The 1sσ level of NaHe¹²⁺ at R = 0.8 bohr

An electron in ℝ³ has H = −½Δ − 11/r_A − 2/r_B in atomic units, with A and B fixed 0.8 apart. In ξ = (r_A+r_B)/0.8 and η = (r_B−r_A)/0.8, 1sσ has axial angular momentum m = 0, no node in ξ and no node in η. We enclose the 1sσ eigenvalue E.

Bounds are rounded outwards (lower ones down, upper ones up). Gaps and percentages come from the printed numbers, unless stated otherwise.

At R = 0 the level is the 1s state of charge 13, at −169/2. At large R, 1sσ becomes A's n = 1 parabolic state with n₁ = 0, n₂ = 0, at −121/2. The multipole series −121/2 − 2/R estimates −63.0000, without proof.

With E = −(25/8)p², 2r_Ar_B(H−E) splits into
X = −∂(ξ²−1)∂ + p²(ξ²−1) − 10.4ξ on ξ > 1 and Y = −∂(1−η²)∂ + p²(1−η²) − 7.2η on |η| < 1.
Let α be X's lowest eigenvalue, and β Y's lowest. Both grow with p, and they cancel at the p of 1sσ. So any p and λ with α ≥ λ ≥ −β prove E ≥ −(25/8)p², and the reverse inequalities prove the reverse.

For a lower bound take p = 4.5 and λ = −1.58, and put ν = 10.4/2p = 52/45 and x = 9(ξ−1). Expand in Laguerre functions, f = e^(−x/2) Σ cₖLₖ(x). X is the diagonal 18(k+1/2) − ν(ν−1) − 10.4, plus D†D with D = x d/dx + x/2 − 7/45. D†D is a sum of squares that link neighbouring k. Dropping the squares that reach k ≥ 2 can only lower X + 1.58. It leaves a diagonal tail ≥ 36.0 and this form, exact in the proof and rounded here:
0.0002469c₀² + 18.00c₁² + (0.1556c₀ + c₁)².
Gaussian elimination, here and below on the exact form, gives the pivots 0.0244 (c₀), 18.0 (c₁). Each negative one counts an eigenvalue under λ, and with no negative pivot, α ≥ −1.58.

On series Σ (2l+1)uₗPₗ(η) of Legendre polynomials, Y − 1.58 has the form Σ [(2l+1)(l²+l−8.78)uₗ² + 7.2(l+1)(uₗ−uₗ₊₁)² + 20.25(l+1)(l+2)(uₗ−uₗ₊₂)²/(2l+3)]. Dropping the squares that reach l ≥ 8 leaves a tail ≥ 63.22 and this symmetric 8×8 band matrix:
l | diagonal | to l+1 | to l+2 | pivot
0 | 11.92 | −7.2 | −13.5 | 11.9
1 | 25.56 | −14.4 | −24.3 | 21.2
2 | 70.31 | −21.6 | −34.71 | 31.0
3 | 142.2 | −28.8 | −45 | 41.9
4 | 255.7 | −36 | −55.23 | 57.0
5 | 423.0 | −43.2 | −65.42 | 106
6 | 580.7 | −50.4 | – | 275
7 | 824.1 | – | – | 700
With no negative pivot, β ≥ 1.58 and E ≥ −(25/8)(4.5)² ≥ −63.29.

For an upper bound keep every square, but set the coefficients with k ≥ 2 or l ≥ 8 to zero, which can only raise α and β. At p = 4.48, λ = −1.58 and ν = 65/56, X + 1.58 gives
−0.04654c₀² + 17.87c₁² + (0.1607c₀ + c₁)² + (−0.8393c₁)²,
which is about −0.021 at (c₀, c₁) = (1, 0), so α < −1.58. Y − 1.58 gives Σ [(2l+1)(l²+l−8.78)uₗ² + 7.2(l+1)(uₗ−uₗ₊₁)² + 20.0704(l+1)(l+2)(uₗ−uₗ₊₂)²/(2l+3)], which is about −631 at (u₀, u₁, u₂, u₃, u₄, u₅, u₆, u₇) = (100, 77, 47, 23, 10, 3, 1, 0). So β < 1.58 and E < −62.72.

Keeping N Laguerre and L Legendre terms, and tuning p, gives these bounds on E. The spreads are the distances between the two bounds on α, and on β, at the true p.
N | L | α spread | β spread | lower | upper | gap/(−E) | time
0 | 0 | – | – | −236 | none | – | 6 ms
2 | 2 | 5×10⁻⁵ | 13 | −197 | −40 | 249% | 8 ms
2 | 4 | 5×10⁻⁵ | 3 | −96.9 | −59.5 | 59% | 6 ms
2 | 6 | 5×10⁻⁵ | 0.2 | −64.3 | −62.8 | 2.4% | 5 ms
2 | 8 | 5×10⁻⁵ | 0.003 | −63.019 | −63.000 | 0.030% | 7 ms
2 | 10 | 5×10⁻⁵ | 1×10⁻⁵ | −63.00198 | −63.00155 | 0.00068% | 6 ms
3 | 12 | 4×10⁻⁷ | 3×10⁻⁸ | −63.0015898 | −63.0015870 | 4.4×10⁻⁶% | 7 ms
The first row, with no squares, solves 2p + 5.2/p − 27.04/p² = 17.6. With long cuts but one whole group of squares omitted, the bound is −155 without p²(1−η²) (146% too low), −69.1 without 7.2(1−η) (9.7% too low) and −63.17 without D†D (0.27% too low). The estimate −63.0000 was 0.0025% too high.

Uncertified, the eigenfunctions of X and Y for 1sσ have ⟨ξ⟩ = 1.113, ⟨ξ²⟩ = 1.252, ⟨η⟩ = 0.886 and ⟨η²⟩ = 0.798. So ⟨1/r_A⟩ = (5/2)(1.113 + 0.886)/(1.252 − 0.798) = 11.0, ⟨1/r_B⟩ = (5/2)(1.113 − 0.886)/(1.252 − 0.798) = 1.25. Their unrounded values give ⟨−½Δ⟩ = 60.5 and, by the virial theorem, dE/dR = 3.1.

Changing B's charge at R = 0.8, cuts that reach a gap of 0.01% before rounding give:
Z_B | p | N | L | E
0 | 4.4 | 1 | 9 | [−60.502, −60.499]
0.5 | 4.4 | 2 | 9 | [−61.127, −61.125]
1 | 4.4 | 2 | 9 | [−61.752, −61.750]
1.5 | 4.5 | 2 | 9 | [−62.378, −62.375]
2 | 4.5 | 2 | 9 | [−63.004, −63.001]
2.5 | 4.5 | 2 | 9 | [−63.630, −63.627]
3 | 4.5 | 2 | 9 | [−64.256, −64.253]
The lowest m = 0 level is concave in Z_B, with slope −⟨1/r_B⟩, so the chords beside 2 prove 1.24 ≤ ⟨1/r_B⟩ ≤ 1.26.